Weighted clusters for the spin-1/2 Heisenberg model in a field on a partly bond-decorated star lattice, J = (1, 0.5), h = 1

Spins 1/2 sit on the infinite star lattice with an extra site on each bond of one kind. Its 2D cell has nine sites (A1 to A6, B1 to B3), and B1(1,0) is B1 shifted by (1,0) cells. Each cell's twelve bonds form two symmetry classes:
class 1, J₁ = 1: A1–A2, A1–A3, A2–A3, A4–A5, A4–A6, A5–A6 (original bonds, making triangles)
class 2, J₂ = 0.5: A1–B3, A2–B2, A3–B1, A4–B2, A5–B1(1,0), A6–B3(0,1) (making three-site paths)
H = Σ J Sᵢ·Sⱼ − h Σ Sᶻᵢ counts each bond once, with h = 1 and ħ = 1. Bound the ground-state energy per site, e.

Bounds are rounded outwards (lower ones down, upper ones up), and the levels in the term-by-term sum down; a tiny safety margin can shift even round values. Gaps and percentages come from the printed numbers.

Let c₁, c₂ be the means of ⟨S·S⟩ over each class and m(A), m(B) those of ⟨Sᶻ⟩ over each letter's sites. Then e = (2/3)c₁ + (1/3)c₂ − (2/3)m(A) − (1/3)m(B). Let each bond take the field 0.4 |J| from an A site and |J| from a B site. One bond splits by its total Sᶻ, with levels −0.75, 0.25, −0.15, 0.65 in class 1; −0.125 ± √0.085, −0.225, 0.475 in class 2. Term by term, e ≥ −(2/3) × 0.75 − (2/3) × 0.4166 > −0.7778.

Any state bounds e from above. These repeat a unit along the given cell vectors, perhaps with commuting or disjoint gates on top, so that interval arithmetic can evaluate them on the infinite lattice.
optimized unit | repeated by | e ≤
nine unentangled spins | (1,0) (0,1) | −0.3319
nine spins with 12 commuting gates exp(−iθSᶻSᶻ), one a bond, in local axes | (1,0) (0,1) | −0.4202
one 14-site and one 13-site cluster | (1,0) (1,−3) | −0.4264
one 10-site and one 8-site cluster joined by three 4-site and one 2-site gate | (1,0) (1,−2) | −0.4270

For Anderson's cluster bound, spread one cell's total couplings, 6 for c₁, 3 for c₂, −6 for m(A) and −3 for m(B), over the matching terms in a cluster, to make an operator W. Averaged over its symmetry copies, ⟨W⟩ = 9e in the ground state, so e ≥ λ/9 for its lowest eigenvalue λ. The weights can be tuned, and other terms added with weights that cancel over equivalent places, since neither changes that average. These are six of 35 clusters tried with tuned weights, each the best trade-off of bound and simplicity in its size range, except III, picked as a weaker contrast:
I, a class-1 triangle with its three neighbours: A1, A2, A3, B1, B2, B3
II, A1 with its three neighbours and three further sites: A1, B3, A6(0,−1), A2, A3, B1, B2
III, B1 with its two neighbours and four further sites: B1, A3, A5(−1,0), A1, A2, A4(−1,0), A6(−1,0)
IV, a class-1 triangle with its three neighbours and three further sites: A1, A2, A3, B1, B2, B3, A4, A5(−1,0), A6(0,−1)
V, B1 with its two neighbours and eight further sites: B1, A3, A5(−1,0), A1, A2, A4(−1,0), A6(−1,0), B2, B3, B2(−1,0), B3(−1,1)
VI, A1 with its three neighbours and nine further sites: A1, B3, A6(0,−1), A2, A3, B1, B2, A4(0,−1), A5(0,−1), A4, A5(−1,0), B2(0,−1), B1(1,−1)

The table has certified lower bounds on e, with the number of free weights in brackets. The gap is from a row's best bound to the best trial state's energy, relative to that energy's magnitude, 0.4270.
cluster | sites | bonds by class | equal weights | tuned weights | added pair terms | added three-site terms | gap | seconds
I | 6 | 3+3 | −0.4298 | none free | none free | none free | 0.66% | 0.1
II | 7 | 3+4 | −0.4668 | −0.4286 (6) | −0.4285 (18) | −0.4285 (45) | 0.35% | 0.5
III | 7 | 6+2 | −0.5141 | −0.4366 (2) | −0.4362 (4) | −0.4361 (5) | 2.1% | 0.6
IV | 9 | 3+6 | −0.5026 | −0.4285 (2) | −0.4285 (4) | −0.4285 (5) | 0.35% | 0.5
V | 11 | 6+6 | −0.4381 | −0.4281 (4) | −0.4281 (14) | −0.4280 (40) | 0.23% | 2
VI | 13 | 6+8 | −0.4649 | −0.4280 (13) | −0.4278 (63) | not run | 0.19% | 6
On VI, tuned weights close 97% of the gap from −0.4649 and added pair terms 0.53%. The 6 sites of I beat the 7 of III by 0.0063.

Number the sites of II from 1 to 7. Each row's terms share its weight evenly.
for | terms | equal weight | mean in a ground state of that W | tuned weight
c₁ | 1–4, 1–5 | 4 | −0.012 | 4.02
c₁ | 4–5 | 2 | −0.691 | 1.98
c₂ | 1–2 | 0.75 | −0.511 | 1.11
c₂ | 2–3 | 0.75 | −0.432 | 0.35
c₂ | 4–7, 5–6 | 1.5 | −0.098 | 1.54
m(A) | 1 | −1.5 | 0.365 | −2.09
m(A) | 3 | −1.5 | 0.417 | −0.21
m(A) | 4, 5 | −3 | 0.026 | −3.7
m(B) | 2 | −1 | −0.274 | −1.84
m(B) | 6, 7 | −2 | 0.470 | −1.16
Equal weights let c₁ be −0.691 on 4–5 but −0.012 on the equivalent 1–4. Tuning gives these two terms the weights 1.98 and 2.01, and both means become −0.228 in a mixture of the tuned W's lowest states. For total Sᶻ = −1/2, 1/2, 3/2, 5/2, 7/2, W's lowest levels are −3.4052, −3.8340, −3.8581, −3.8570, −2.2500, and no other sector goes below the least of them. With these rounded weights, interval Cholesky factorization proves W ≥ −3.8582, so e ≥ −0.4287. The table's −0.4286 comes from a separate certificate, with the weights tuned to seven decimals.

The best lower bound is the table's entry for VI with added pair terms, whose certificate isn't printed. So −0.4278 ≤ e ≤ −0.4270. Diagonalizing 9 sites with periods (1,0) (0,1) gives an uncertified −0.4270.

Retuning cluster V, without added terms, at other values of h gives these bounds, beside its uncertified means:
h | e ≥ | c₁ | c₂ | m(A) | m(B)
0.25 | −0.3133 | −0.23 | −0.44 | 0.06 | 0.04
0.5 | −0.3320 | −0.23 | −0.39 | 0.09 | 0.12
0.75 | −0.3681 | −0.23 | −0.24 | 0.13 | 0.28
1.25 | −0.4975 | −0.23 | 0.01 | 0.18 | 0.47
1.5 | −0.5671 | −0.23 | 0.01 | 0.18 | 0.47
2 | −0.7501 | 0.25 | 0.25 | 0.50 | 0.50
Used as a trial state at another h, the original ground state has energy e + (−(2/3)m(A) − (1/3)m(B))(h − 1), which can't be below that row's bound. Since e ≤ −0.4270, h = 1.5 gives (2/3)m(A) + (1/3)m(B) ≤ (−0.5671 + 0.4270)/(−0.5) ≤ 0.281 and h = 0.75 gives (2/3)m(A) + (1/3)m(B) ≥ (−0.3681 + 0.4270)/0.25 ≥ 0.235.